A ground-state bootstrap for a spin-½ chain with XIZ, XZ and YY terms

Each site n ∈ ℤ has a spin ½, with Pauli matrices Xₙ, Yₙ, Zₙ, and

H = Σₙ [XₙZₙ₊₂ − 2 XₙZₙ₊₁ + 0.5 YₙYₙ₊₁].

Without a trial state, bound ⟨YₙYₙ₊₁⟩ and the energy per site, e, in every translation-invariant ground state.

Bounds are rounded outwards (lower ones down, upper ones up). Widths and percentages come from the printed bounds.

A ground state is stationary and no local operator A can lower its energy, so ⟨[H, A]⟩ = 0 and ⟨A†[H, A]⟩ ≥ 0. Here

[H, Xₙ] = 2i(−2Xₙ₋₁Yₙ − 0.5Yₙ₋₁Zₙ − 0.5ZₙYₙ₊₁ + Xₙ₋₂Yₙ),
[H, Yₙ] = 2i(2Xₙ₋₁Xₙ − 2ZₙZₙ₊₁ − Xₙ₋₂Xₙ + ZₙZₙ₊₂),
[H, Zₙ] = 2i(0.5Yₙ₋₁Xₙ + 0.5XₙYₙ₊₁ + 2YₙZₙ₊₁ − YₙZₙ₊₂).

A semidefinite program over locally translation-invariant density matrices on four spins gives only ⟨YₙYₙ₊₁⟩ ≥ −1. Each line adds one equation, or the real part of one inequality, rescaled and with its strings translated to the origin. It was picked for its gain and brevity, from up to 12 violated ones tried at that step. Its value at the previous optimum and the program's new bound follow. Any last steps that gained almost nothing are left out.
- A = Z₁ + X₂: ⟨3X₁Z₂ + 2Y₁Y₂ − 2X₁Z₃⟩ ≥ 0 (was −2.00), and now ⟨YₙYₙ₊₁⟩ ≥ −0.839.

Starting afresh from ⟨YₙYₙ₊₁⟩ ≤ 1:
- A = 2Z₁ − X₂ − iY₁Z₂: ⟨18X₁Z₂ − 14Y₁Y₂ + 6Z₁X₂ + 4Z₁Z₂ − 8X₁Z₃ − Y₁Y₃⟩ ≥ 9 (was −15.00), and now ⟨YₙYₙ₊₁⟩ ≤ 0.594.
- A = Y₂ − iX₁X₂ + 2iZ₁X₂: ⟨6X₁X₂ + 4X₁Z₂ − 5Y₁Y₂ − 4Z₁Z₂ − 2X₁X₃ − 12X₁Z₃ − 2Z₁Z₃⟩ ≥ 4 (was −0.45), and now ⟨YₙYₙ₊₁⟩ ≤ 0.544.
- A = X₁X₂ − Y₁Y₂ + Z₁Z₂: ⟨4X₁Z₂ − Y₁Y₂ − 2Z₁X₂ + Y₁Y₃ − 2X₁Z₄⟩ ≥ 0 (was −0.11), and now ⟨YₙYₙ₊₁⟩ ≤ 0.535.

Starting afresh from e ≤ 1.941:
- A = 2Z₁ − iX₁Y₂ − 2iY₁Z₂: ⟨40X₁Z₂ − 17Y₁Y₂ + 12Z₁X₂ + 8Z₁Z₂ − 8X₁X₃ − 19X₁Z₃ − 2Y₁Y₃ − 8Z₁Z₃ + 4X₁X₄ + 4Z₁Z₄⟩ ≥ 18 (was −58.76), and now e ≤ 0.031.
- A = 2X₂ + 2iX₁Y₂ − iY₁Z₂: ⟨8X₁X₂ + 36X₁Z₂ − Y₁Y₂ − 4Z₁X₂ + 8X₁X₃ − 19X₁Z₃ + 2Y₁Y₃ + 8Z₁Z₃ − 4X₁X₄ − 4Z₁Z₄⟩ ≥ 14 (was −18.18), and now e ≤ −0.537.
- A = Y₂ − iX₁X₂ + 2iZ₁X₂: ⟨6X₁X₂ + 4X₁Z₂ − 5Y₁Y₂ − 4Z₁Z₂ − 2X₁X₃ − 12X₁Z₃ − 2Z₁Z₃⟩ ≥ 4 (was −5.62), and now e ≤ −0.643.

The state may be averaged over complex conjugation and over the Pauli strings that commute with H, which settles many equations. With the remaining ones that fit the window (for single strings A within it), and the inequalities of all A on k adjacent spins, the bounds are as follows. Widths are those of e, relative to the estimate |e| ≈ 1.74557 from the trial state below.

spins | k | equations | ⟨YₙYₙ₊₁⟩ | e | width / |e| | time
3 | 1 | 1 | −1 to 0.868 | −1.925 to 0.001 | 110% | 0.05 s
4 | 2 | 2 | −0.698 to 0.347 | −1.925 to −1.212 | 41% | 0.08 s
5 | 3 | 16 | −0.499 to 0.112 | −1.780 to −1.492 | 16% | 0.4 s
6 | 3 | 57 | −0.487 to 0.105 | −1.7773 to −1.504 | 16% | 7 s

A matrix-product state of bond dimension 32 has ⟨YₙYₙ₊₁⟩ = −0.3402 and proves e ≤ −1.74557. On six spins:

conditions | ⟨YₙYₙ₊₁⟩
equations only | −0.678 to 0.761
equations, k = 1 | −0.678 to 0.511
equations, k = 2 | −0.558 to 0.165
equations, k = 3 | −0.487 to 0.105
e ≤ −1.74557 only | −0.532 to −0.231
equations, k = 3, e ≤ −1.74557 | −0.430 to −0.266

The interval from commutators, of width 0.592, is 2.0 times wider than the one from the trial energy, of width 0.301. On six spins positivity alone gives e ≥ −1.7837, and commutators raise that to −1.7773, closing about 17% of its gap to −1.74557. Without a trial state, the best bounds are −0.487 ≤ ⟨YₙYₙ₊₁⟩ ≤ 0.105 and −1.7773 ≤ e ≤ −1.504. They come from the first table's row for six spins. The programs' certificates are not printed.